58 electrons with spin and two valleys in a two-dimensional parabolic dot

N = 58 electrons with spin and two valleys have H = Σ½(pᵢ² + rᵢ²) + ΣV(rᵢⱼ) on ℝ², in oscillator units, with V = 1/r for each of 1653 pair distances r. E is the ground-state energy.

Bounds are rounded outwards (lower ones down, upper ones up), and the constants in the tangent bound in the safe direction. Gaps come from the printed numbers.

Filling shells gives 4 × 1 + 8 × 2 + 12 × 3 + 16 × 4 + 18 × 5 = 210 for V = 0, of which 209 is internal. Keeping fractions x of the internal kinetic energy and y of the trap leaves 209√(xy).

Tangent: convexity in r² gives 1/r ≥ 3/(2 × 4.15) − r²/(2 × 4.15³). Over 1653 pairs that uses 58 × 1/4.15³ ≤ 0.81150 of the trap, so E ≥ 1 + 209√0.18850 + 2479.5/4.15, at least 689.21.

Pairs: give them 0.3 of the kinetic energy and 0.88 of the trap, as 0.6p²/58 + 0.88r²/116 + 1/r each. Its levels are certified to be at least 0.3866 if even and 0.3872 if odd, and the Young diagram [4¹⁴,2] allows the most even pairs, (1653 − 307)/2 = 673. So E ≥ 1 + 209√(0.7 × 0.12) + 673 × 0.3866 + 980 × 0.3872 ≥ 701.21. Giving them everything, as Hall and Post do, yields 692.98.

Onsager: centre a countercharge 58 on the centre of mass, ρ = 0, with surface density ∝ √(5.4² − ρ²). In the plane its potential is at least 43.5π(1 − ρ²/58.32)/5.4, and its self-energy is 1009.2π/5.4. Spreading each electron on a sphere of radius 5.4/√174 costs at most √174/5.4. As field energy is positive, ΣV + 0.86788 × ½Σρᵢ² ≥ 1 × (880.693 − 141.680) up to rounding, so E ≥ 1 + 209√0.13212 + 739.013, at least 815.98.

From above, average the C(20, 18) determinants of least quanta at internal frequency Ω. By relative quanta q, with 1/r in units of √(πΩ/2):
q | pairs | ⟨1/r⟩ | product
0 | 458697/2432 | 1 | 188.609
1 | 29815/76 | 1/2 | 196.151
2 | 72621/304 | 1/2 | 119.442
3 | 104165/304 | 3/8 | 128.493
4 | 197925/1216 | 3/8 | 61.038
5 | 28665/152 | 5/16 | 58.933
6 | 10689/152 | 5/16 | 21.976
7 | 17325/304 | 35/128 | 15.583
8 | 28917/2432 | 35/128 | 3.251
The sum is 793.476, so the energy is 1 + 104.5(Ω + 1/Ω) + 994.475√Ω, and Ω = 0.33 gives E ≤ 923.44.

Relative to the shift 923.44 − 210, the gaps are 33% for the tangent, 31% for pairs and 15% for Onsager, so 815.98 ≤ E ≤ 923.44.

For other N:
N | free | tangent point | tangent bound | radius | Onsager | Ω | upper
29 | 76 | 3.35 | 218.65 | 4.4 | 243.09 | 0.37 | 289.79
57 | 205 | 4.1 | 669.74 | 5.4 | 791.79 | 0.33 | 897.13
59 | 215 | 4.15 | 708.83 | 5.45 | 840.36 | 0.33 | 950.04
116 | 592 | 5.15 | 2173.18 | 6.7 | 2695.79 | 0.29 | 2942.25